Ground-state energy in 4 dimensions of matter with the Gaussian core exp(−1.5r²)

Identical classical particles lie in 4 dimensions at mean density 1, with the pair energy v(r) = exp(−1.5r²). Bound e₀, the infimum of the energy per particle e over all periodic configurations, with any cell and any number of particles in it.

Bounds are rounded outwards (lower ones down, upper ones up). Gaps come from the printed bounds, and shares of the slack are rounded so that they add up.

Write v = s + w with s ≥ 0 and ŵ ≥ 0. This Gaussian has v̂(0) = (π/1.5)² = 4.386, more than v(0) = 1, so take w = v and s = 0. Poisson summation gives
e = b + ½ Σ n s(r) + ½ Σ m ŵ(k),
where n is the mean number of partners at distance r, m ≥ 0 is the Bragg intensity at |k| > 0 (1 for each reciprocal vector of a lattice), and transforms use exp(−2πik·x). Both sums are nonnegative, as in Onsager's argument, so e₀ ≥ b = [ŵ(0) − w(0)]/2 ≈ (4.3864908 − 1)/2, which rounds down to 1.6932454.

Crystals, with the nonzero sum taken over all shells and its tail bounded:
crystal | first two r (n) | first two k (m) | ½ Σ m ŵ | e, at most
D₄ | 1.189 (24), 1.682 (24) | 1.189 (24), 1.682 (24) | 0.004788 | 1.698034
A₄* | 1.094 (10), 1.34 (20) | 1.156 (20), 1.636 (30) | 0.006612 | 1.699858
A₄ | 1.156 (20), 1.636 (30) | 1.094 (10), 1.34 (20) | 0.008696 | 1.701942
ℤ⁴ | 1 (8), 1.414 (24) | 1 (8), 1.414 (24) | 0.024459 | 1.717705

The sums can't both be small. For any radial Schwartz function g, Σ n g(r) − Σ m ĝ(k) = ĝ(0) − g(0), so g ≤ s and ĝ ≥ −ŵ give Cohn and Kumar's bound e₀ ≥ b + [ĝ(0) − g(0)]/2. One shell, the same in r and k, satisfies this identity for every cubic in x = πr² times e⁻ˣ if x² − 6x + 6 = 0 and n = m = eˣ/(x − 1). The larger root is x = 4.732, so r = 1.2273 and n = 30.42. A cubic can thus gain at most (30.42/2)(0 + 0.0002177), which rounds up to 0.00332. With x = πr² and y = πk², the transform takes x, x², x³ times e⁻ˣ to 2 − y, 6 − 6y + y², 24 − 36y + 12y² − y³ times e⁻ʸ. So
g = (−0.0328 − 0.00914x + 0.00824x² − 0.00103x³) e⁻ˣ has
ĝ = (−0.02636 − 0.00322y − 0.00412y² + 0.00103y³) e⁻ʸ.
Interval arithmetic proves both inequalities for this pair, which gains 0.00322: e₀ ≥ 1.6964.

Optimized polynomials, verified in the same way. Gaps are relative to the correlation energy, 0.4952, by which the upper bound undercuts the 2.1932 of uncorrelated particles. The shells (uncertified) are the first with a weight over 0.001 in the relaxed optimum, the cheapest n, m ≥ 0 that obey Poisson's formula to that degree. No configuration need have them.
degree | r (n) | k (m) | lower bound | gap | seconds
3 | 1.227 (30.4) | 1.227 (30.4) | 1.69655 | 0.30% | 0.06
7 | 1.206 (26.9), 1.938 (101) | 1.207 (26.9), 1.937 (101) | 1.697327 | 0.14% | 0.07
11 | 1.204 (26.5), 1.904 (83.1) | 1.204 (26.5), 1.904 (83.1) | 1.697408 | 0.13% | 0.09
19 | 1.204 (26.4), 1.891 (76.1) | 1.204 (26.4), 1.891 (76.1) | 1.697433 | 0.12% | 0.1
31 | 1.204 (26.4), 1.89 (75.7) | 1.204 (26.4), 1.89 (75.7) | 1.697434 | 0.12% | 0.2
So 1.697434 ≤ e₀ ≤ 1.698034.

On the D₄ crystal, the slack n (s − g)/2 or m (ŵ + ĝ)/2 of the last g is shared as 2.9% at r = 1.189, 31.6% at r = 1.682, 5.9% at r = 2.06, 9.0% at k = 1.189, 43.2% at k = 1.682, 6.7% at k = 2.06 and 0.7% farther out.

With the g of degree 31, Σ n (s − g) is at most twice the gap of 0.000600 in any configuration at least as good as the best crystal here. For r ≤ 0.95, s − g ≥ 0.0011, so a particle averages at most 1.1 partners there, where an ideal gas has 4.0.